Casimir bounds for spins 1/2 and 1 on a polyhedron of 1 triangle, 4 quadrilaterals and 3 pentagons

Sites 1, 6, 8, 9, 10, 11 have spin s = 1/2; sites 2, 3, 4, 5, 7 have spin s = 1. H = Σ J Sᵢ·Sⱼ over 17 bonds:
J = 4 on 2–3, 3–4, 4–5
J = 2 on 6–9, 8–9, 9–10, 9–11, 10–11
J = 1 on 1–2, 1–5, 1–7, 2–8, 3–10, 4–11, 5–6, 6–7, 7–8
Bound E₀, the lowest of its 15,552 energies, by splitting H into solvable pieces.

Bounds are rounded outwards (lower ones down, upper ones up). Gaps, the slack and its shares come from the printed numbers.

If H is a sum of pieces, E₀ is at least the sum of their lowest eigenvalues. S(A) sums the spins on the sites A, so S(A)² = Σ s(s+1) + 2Σ Sᵢ·Sⱼ. Two such spins of sizes a and b, coupled to c (written a ⊗ b → c), have S(A)·S(B) = [c(c+1) − a(a+1) − b(b+1)]/2. Images are under (2 5)(3 4)(6 8)(10 11).

Minimizing each bond, E₀ ≥ −9×(1/2)×(1 + 1) − 3×4×1×(1 + 1) − 5×2×(1/2)×(1/2 + 1) = −40.5. That would need S₃·S(2,4,10) = −2×2 − 1 = −5, below its minimum −3.5.

A star is a site with some of its neighbours. A linear program shares the couplings among stars:
  S₂·S(1,3,8) ≥ −1×(2 + 1) = −3; likewise S₅·S(1,4,6)
  S₇·S(1,6,8) ≥ −1×(3/2 + 1) = −2.5
  S₉·S(6,8,10) ≥ −(1/2)×(3/2 + 1) = −1.25; likewise S₉·S(6,8,11)
  S₁₀·S(3,9,11) ≥ −(1/2)×(2 + 1) = −1.5; likewise S₁₁·S(4,9,10)
  2 S₃·S(2,4) ≥ −2×1×(2 + 1) = −6; likewise S₄·S(3,5)
  S₂·S₃ ≥ −1×(1 + 1) = −2; likewise S₄·S₅
Pairs in several pieces get their full J: 2 + 2×1 = 4 on 2–3; 2×2 = 4 on 3–4; 2×1 = 2 on 6–9, 9–10, 10–11 (and pairs equivalent by symmetry). So E₀ ≥ −2×3 − 2.5 − 2×1.25 − 2×1.5 − 2×6 − 2×2 = −30. No weights do better: ⟨Sᵢ·Sⱼ⟩ = −0.5 on 1–2, 1–5, 2–8, 3–10, 4–11, 5–6, 6–9, 8–9; −1 on 1–7, 3–4; −2 on 2–3, 4–5; −0.75 on 6–7, 7–8, 10–11; −0.25 on 9–10, 9–11 obeys all such inequalities at this energy. But it makes S(9,10,11)² = 2.25 + 2×(−2×0.25 − 0.75) = −0.25, below its minimum 0.75.

Adding triangles:
  S₂·S(1,3,8) ≥ −1×(2 + 1) = −3; likewise S₅·S(1,4,6)
  S₃·S(2,4,10) ≥ −1×(5/2 + 1) = −3.5; likewise S₄·S(3,5,11)
  S₇·S(1,6,8) ≥ −1×(3/2 + 1) = −2.5
  S₃·S(2,4) ≥ −1×(2 + 1) = −3; likewise S₄·S(3,5)
  2 S₉·S(6,8) ≥ −2×(1/2)×(1 + 1) = −2
  S(9,10,11)² ≥ (1/2)×(3/2) = 0.75
  S₂·S₃ ≥ −1×(1 + 1) = −2; likewise S₄·S₅
Pairs in several pieces get their full J: 4×1 = 4 on 2–3, 3–4 (and pairs equivalent by symmetry). Subtract the squares' s(s+1) terms, 3×0.75 = 2.25. So E₀ ≥ −2×3 − 2×3.5 − 2.5 − 2×3 − 2 + 0.75 − 2×2 − 2.25 = −29. Bicliques such as S(1,6)·S(5,7) gain nothing.

Any state's mean energy bounds E₀ from above. A collinear state with 2, 4, 7, 9, 10 down frustrates 1–5, 5–6, 9–10 and gives −3×4 − 11×0.5 + 3×0.5 = −16. In a coupled state Sᵢ acts as gᵢS(A) (projection theorem), with g = 1 at first. Joining A to B adds the energy K times the product S(A)·S(B), where K = Σ J gᵢgⱼ over the bonds between them:
  Align S(2,4) to 2: g = 1/2.
  Align S(3,5) to 2: g = 1/2.
  Align S(6,8) to 1: g = 1/2.
  S₁ with S₇, 1/2 ⊗ 1 → 1/2: product (0.75 − 0.75 − 2)/2 = −1, K = 1, energy −1; g scales by (0.75 − 1)/0.75 = −1/3 and 4/3.
  S(2,4) with S(3,5), 2 ⊗ 2 → 0: product (0 − 6 − 6)/2 = −6, K = 3×4×(1/2)×(1/2) = 3, energy −18.
  S₁₀ with S₁₁, 1/2 ⊗ 1/2 → 0: product (0 − 0.75 − 0.75)/2 = −0.75, K = 2, energy −1.5.
  S(1,7) with S(6,8), 1/2 ⊗ 1 → 1/2: product (0.75 − 0.75 − 2)/2 = −1, K = 2×1×(1/2)×(4/3) = 4/3, energy −4/3; g scales by (0.75 − 1)/0.75 = −1/3 and 4/3.
  S(1,6,7,8) with S₉, 1/2 ⊗ 1/2 → 0: product (0 − 0.75 − 0.75)/2 = −0.75, K = 2×2×(2/3) = 8/3, energy −2.
So E₀ ≤ −1 − 18 − 1.5 − 4/3 − 2 = −143/6, with S = 0.

method | certified E₀ | relative gap to −25.040
17 bonds | ≥ −40.500 | 62%
+ 51 stars | ≥ −30.000 | 20%
+ 1 triangle | ≥ −29.000 | 16%
+ 4 bicliques | ≥ −29.000 | 16%
+ mixtures of S(A)², S(B)², S(A)·S(B) on pairs, ≤ 6 connected sites, stars or bicliques (0.2 s) | ≥ −27.869 | 11%
SDP, ⟨O†O⟩ ≥ 0 for O linear in the spins (31 moments, <0.1 s) | ≥ −36.490 | 46%
SDP, O quadratic (662 moments, 0.4 s) | ≥ −25.311 | 1.1%
collinear | ≤ −16.000 | 36%
coupled | ≤ −23.833 | 4.8%
diagonalization (blocks ≤ 730, 0.3 s) | −25.041 to −25.040 | 0

Uncertified ⟨Sᵢ·Sⱼ⟩, averaged over images, in the ground state (coupled state in brackets): −0.084 (0.000) on 1–2, −0.964 (−1.000) on 1–7, −1.706 (−1.500) on 2–3, −0.174 (0.000) on 2–8, −1.132 (−1.500) on 3–4, −0.341 (0.000) on 3–10, −0.709 (−0.667) on 6–7, −0.469 (−0.500) on 6–9, −0.036 (0.000) on 9–10, −0.631 (−0.750) on 10–11. The last split's slack, −25.04 + 29 = 3.96, divides among its pieces by how far their means in that state (from unrounded correlations) exceed their minima:
piece | mean | minimum | share with images
S₂·S(1,3,8) | −1.964 | −3 | 52%
S₃·S(2,4,10) | −3.18 | −3.5 | 16%
S₂·S₃ | −1.71 | −2 | 15%
S₃·S(2,4) | −2.84 | −3 | 8%
S₇·S(1,6,8) | −2.38 | −2.5 | 3%
2 S₉·S(6,8) | −1.88 | −2 | 3%
S(9,10,11)² | 0.844 | 0.75 | 2%
Rounding makes the shares total 99%.

Diagonalization finds S = 0 for the ground state. It puts other total spins, led by 1, above −24.036, so at least 1.004 higher.